Whole electrons as constraints: GaO⁻ as its bond stretches, (10e, 8o)

The bond length is set to r = 1.7, 2.5, 2.9 and 3.4 Å. At each point H is the Coulomb Hamiltonian of 10 electrons in the 8 active orbitals of a ¹A₁ CASSCF/cc-pVDZ solution, with 15 inner orbitals (8 a₁, 1 a₂, 3 b₁, 3 b₂) kept full. This finite model is defined by its integrals in double precision, and its lower bounds say nothing about the continuum.

The active orbitals are rotated to diagonalize their Löwdin population on one side of the bond, A (Ga), assigned to A if that exceeds ½, and made natural within each side. At 3.4 Å, A has orbitals 1, 2, 3 and 4 of these (C2v labels):
1 (a₁): Ga 4sσ
2 (b₁): Ga 4pπ
3 (b₂): Ga 4pπ
4 (a₁): Ga 4pσ
5 (a₁): O 2sσ
6 (a₁): O 2pσ
7 (b₂): O 2pπ
8 (b₁): O 2pπ

E(r) is H's lowest singlet eigenvalue, in millihartree (mEh) from −1998.190 hartree, and the stretching energy is E(3.4 Å) − E(1.7 Å). Do the density-matrix lower bounds share out fractions of an electron, and what does it buy to forbid that?

Energy bounds are rounded outwards (lower ones down, upper ones up). The gaps and percentages that follow come from the printed numbers.

⟨H⟩ is linear in the one- and two-electron density matrices (the moments), so its minimum under conditions that every state obeys is a lower bound, here certified in interval arithmetic. The minimizing moments are called the optimum. With annihilators a, occupations n = a†a and their total N, ⟨B†B⟩ ≥ 0 for any linear combination B of monomials aa (D), a†a† (Q) or a†a (G). For aaa (T1) or a†aa (T2), the three-electron terms cancel in ⟨B†B + BB†⟩ ≥ 0. The moments are spin-invariant, and obey the sum rules ⟨X(N − 10)⟩ = ⟨XS_z⟩ = 0 for X = 1 or a†a.

A count K, meaning a sum of occupations with integer coefficients, has integer eigenvalues, so ⟨(K − j)(K − j − 1)⟩ ≥ 0 for every whole j. This cut is linear in the moments. It says that if ⟨K⟩ has the fractional part f, then K's variance is at least f(1 − f), where G only asks for 0.

Full CI gives a numerically exact trial state Ψ, and a stretching energy of 190.007 mEh. Each lower bound below is followed by its gap to the trial energy, as a share of that. N_A counts the active electrons on A, and is listed by its mean and variance (rounded and uncertified). A ! marks a variance that no state could have.
r | E ≤ | N_A in Ψ | E ≥ by DQG | its N_A | E ≥ by DQG+T1+T2 | its N_A
1.7 Å | −0.267 | 3.967, 0.743 | −6.20 (3.1%) | 3.973, 0.722 | −1.010 (0.39%) | 3.968, 0.737
2.5 Å | 109.46 | 3.629, 0.428 | 92.66 (8.8%) | 3.653, 0.372 | 106.56 (1.5%) | 3.634, 0.411
2.9 Å | 155.73 | 3.642, 0.323 | 133.7 (12%) | 3.649, 0.243 | 149.36 (3.4%) | 3.637, 0.280
3.4 Å | 189.74 | 3.715, 0.242 | 163.5 (14%) | 3.667, 0.149 ! | 177.92 (6.2%) | 3.663, 0.166 !
So at 3.4 Å, DQG and DQG+T1+T2 share the charge between the sides as no state or mixture of states could.

At 3.4 Å, Ψ has the leading weights |21012121⟩ 0.243, |20112112⟩ 0.243, |21102211⟩ 0.182, |21002221⟩ 0.121 (digits are occupations), and the mean occupations 1.97, 0.58, 0.58, 0.57, 2.00, 1.44, 1.43, 1.43. The DQG optimum has 1.95, 0.62, 0.62, 0.48, 2.00, 1.53, 1.40, 1.40. A search over coefficients 0 and ±1 now adds, at first one at a time, cuts that are violated by over 0.001 (n with no arrow counts both spins). Each line describes the optimum under the cuts above it, only the first few are shown, and a sum marked ≈ was taken before rounding. From DQG, each line's cut is the best of up to six tried, except an opening one for N_A.

From DQG, where E ≥ 163.5:
K = N_A = n₁ + n₂ + n₃ + n₄ has the mean 1.948 + 0.619 + 0.619 + 0.481 ≈ 3.667 and, from its terms' variances and covariances, the variance 0.101 + 0.270 + 0.270 + 0.282 + 2(−0.034 − 0.034 − 0.047 − 0.140 − 0.066 − 0.066) ≈ 0.149, below 0.667×0.333 = 0.222 (in Ψ, 3.715 and 0.242). Imposing ⟨(K − 3)(K − 4)⟩ ≥ 0 gives E ≥ 167.3, with 14% of the gap closed.
K = n₆ + n₇ + n₈ − n₁↑ has the mean 3.306 and the variance 0.202, below 0.306×0.694 = 0.212 (in Ψ, 3.303 and 0.255). Imposing ⟨(K − 3)(K − 4)⟩ ≥ 0 gives E ≥ 167.5, with 15% of the gap closed so far.
K = n₁↑ + n₈↑ − n₁↓ has the mean 0.697 and the variance 0.201, below 0.697×0.303 = 0.211 (in Ψ, 0.713 and 0.207). Imposing ⟨K(K − 1)⟩ ≥ 0 gives E ≥ 167.6, with 16% of the gap closed so far.
K = n₁↑ + n₇↑ − n₁↓ has the mean 0.696 and the variance 0.195, below 0.696×0.304 = 0.212 (in Ψ, 0.713 and 0.207). Imposing ⟨K(K − 1)⟩ ≥ 0 gives E ≥ 168.1, with 18% of the gap closed so far.
K = n₁↑ + n₆↑ − n₁↓ has the mean 0.7460 and the variance 0.1804, below 0.7460×0.2540 = 0.1895 (in Ψ, 0.7178 and 0.2045). Imposing ⟨K(K − 1)⟩ ≥ 0 gives E ≥ 168.3, with 18% of the gap closed so far.

From DQG+T1+T2, where E ≥ 177.92:
K = N_A = n₁ + n₂ + n₃ + n₄ has the mean 3.663 and the variance 0.166, below 0.663×0.337 = 0.223 (in Ψ, 3.715 and 0.242). Imposing ⟨(K − 3)(K − 4)⟩ ≥ 0 gives E ≥ 179.93, with 17% of the gap closed.
K = n₆ + n₇ + n₈ has the mean 4.3052 and the variance 0.2067, below 0.3052×0.6948 = 0.2121 (in Ψ, 4.2885 and 0.2390). Imposing ⟨(K − 4)(K − 5)⟩ ≥ 0 gives E ≥ 180.25, with 20% of the gap closed so far.

At 2.5 Å, the orbitals are 1 [Ga 4sσ, a₁], 2 [Ga 4pσ, a₁], 3 [Ga 4pπ, b₁], 4 [Ga 4pπ, b₂], 5 [O 2sσ, a₁], 6 [O 2pπ, b₁], 7 [O 2pπ, b₂] and 8 [O 2pσ, a₁], with the first 4 on A. Ψ has the leading weights |21102121⟩ 0.167, |21012211⟩ 0.167, |20112112⟩ 0.145, |20102122⟩ 0.134, and the mean occupations 1.98, 0.56, 0.54, 0.54, 1.99, 1.47, 1.47, 1.45. The DQG optimum has 1.97, 0.56, 0.56, 0.56, 1.99, 1.45, 1.45, 1.45.

From DQG, where E ≥ 92.66:
K = n₁↑ + n₂ + n₅ + n₈ has the mean 4.9878 and the variance 0.0056, below 0.9878×0.0122 = 0.0121 (in Ψ, 4.9964 and 0.0129). Imposing ⟨(K − 4)(K − 5)⟩ ≥ 0 gives E ≥ 92.72, with 0.4% of the gap closed.
K = n₃ + n₆ has the mean 2.0134 and the variance 0.0109, below 0.0134×0.9866 = 0.0132 (in Ψ, 2.0057 and 0.0146). Imposing ⟨(K − 2)(K − 3)⟩ ≥ 0 gains next to nothing.

The lower bounds after up to 24 such cuts each (at most 12 a round), with the share of each gap that the cut for N_A alone closes, and that all of them close (– if the search found none violated by over 0.001 at the start, or there was no gap):
r | DQG and cuts | N_A alone | all cuts | DQG+T1+T2 and cuts | N_A alone | all cuts
1.7 Å | −6.20 (3.1%) | – | – | −1.010 (0.39%) | – | –
2.5 Å | 92.75 (8.8%) | – | 0.5% | 106.56 (1.5%) | – | –
2.9 Å | 134.2 (11%) | – | 2.3% | 149.36 (3.4%) | – | –
3.4 Å | 168.6 (11%) | 14% (E ≥ 167.3) | 19% | 180.25 (5.0%) | 17% (E ≥ 179.93) | 20%

At 3.4 Å, DQG with cuts (7.6 s, the whole search included) is still looser than DQG+T1+T2 without (2.4 s). In this orbital space the stretching energy is at least 163.5 − (−0.267) = 163.767 mEh by DQG, and at least 180.25 − (−0.267) = 180.517 by DQG+T1+T2 and cuts.